A particle in a convex heptagon

The vertices are A(0, 0), B(4, 0), C(5, 1), D(5, 3), E(4, 3), F(1, 2) and G(0, 1). Bound the lowest eigenvalue λ of the continuum −∇² with hard walls.

Bounds are rounded outwards (lower ones down, upper ones up), and mean energies are rounded up. Gaps and errors come from the printed bounds.

Each side has a linear function d that vanishes on it, and a point's distance from it is d/|∇d|.

side | function | length | value at (7/2, 3/2) | length/distance
AB | d₁ = y | 4 | 3/2 | 8/3
BC | d₂ = y + 4 − x | √2 | 2 | 1
CD | d₃ = 5 − x | 2 | 3/2 | 4/3
DE | d₄ = 3 − y | 1 | 3/2 | 2/3
EF | d₅ = x + 5 − 3y | √10 | 4 | 5/2
FG | d₆ = x + 1 − y | √2 | 3 | 2/3
GA | d₇ = x | 1 | 7/2 | 2/7

The area is S = 11.5, the perimeter P = 13.9907, and the last column adds up to Q = 9.1190. As 2d₁ + d₂ + d₅ = 9, the inradius is R ≤ 9/(2 + √2 + √10) ≤ 1.369. With j = 2.4048255… the first zero of J₀, the classical inequalities for convex regions give:

name | inequality | bound
Hersch | λ ≥ (π/2R)² | 1.316
Makai | λ ≥ (πP/4S)² | 0.9129
Faber–Krahn | λ ≥ πj²/S | 1.579
Pólya–Szegő | λ ≤ j²Q/2S | 2.293
Pólya | λ ≤ (πP/2S)² | 3.652

Next, |∇ψ|² = (1/20)(∂xψ − 2∂yψ)² + (5/28)(∂xψ + 2∂yψ)² + (3/35)(3∂xψ − ∂yψ)². The longest chords in these directions are (9/7)×(1, −2) (between B and (19/7, 18/7)), (3/2)×(1, 2) (between E and (5/2, 0)) and (5/4)×(3, −1) (between F and (19/4, 3/4)). On a chord t×v, the squared derivative along v costs at least π²/t², so λ ≥ π²(49/1620 + 5/63 + 48/875) ≥ 1.623.

Barta's bound is the infimum of −∇²φ/φ for a positive φ. With φ = d₁ d₃ d₄^0.1 d₅^0.9 d₆^0.1 d₇^0.9 that ratio is

0.09/d₄² + 0.9/d₅² + 0.18/d₆² + 0.09/d₇² + 0.2/(d₁d₄) + 5.4/(d₁d₅) + 0.2/(d₁d₆) + 1.8/(d₃d₅) + 0.2/(d₃d₆) + 1.8/(d₃d₇) − 0.54/(d₄d₅) − 0.02/(d₄d₆) − 0.72/(d₅d₆) − 1.62/(d₅d₇) − 0.18/(d₆d₇).

Exact Bernstein coefficients on 16 triangles show it to be at least 1.52. At (3.2, 1.4), where d = (1.4, 2.2, 1.8, 1.6, 4, 2.8, 3.2), it is 1.530. This bound is below Faber–Krahn's.

Crouzeix–Raviart elements prove λ₂ ≥ 3.54, so Temple's bound is mean − variance/(3.54 − mean). The trial states are d₁d₂d₃d₄d₅d₆d₇ times a polynomial. The mean energy and variance below belong to the polynomial that is best for Temple, and Rayleigh's upper bound has its own.

degree | terms | mean | variance | Temple | Rayleigh | gap/Rayleigh | time
0 | 1 | 2.479 | 4.07 | no bound | 2.479 | – | 7 ms
1 | 3 | 2.250 | 2.791 | 0.086 | 2.228 | 96% | 8 ms
2 | 6 | 2.176 | 2.137 | 0.609 | 2.109 | 71% | 10 ms
4 | 15 | 2.146 | 1.3524 | 1.175 | 2.066 | 43% | 20 ms
6 | 28 | 2.137 | 0.882 | 1.508 | 2.058 | 27% | 20 ms
8 | 45 | 2.126 | 0.724 | 1.613 | 2.0549 | 22% | 40 ms

Lehmann–Goerisch with 761 quintic finite-element functions gives 2.052459 ≤ λ ≤ 2.052464. Measured from the latter, Temple's error at degree 8 is about 180 times Rayleigh's. At E, with 161.6°, ψ grows as r^1.11, but these polynomials as r².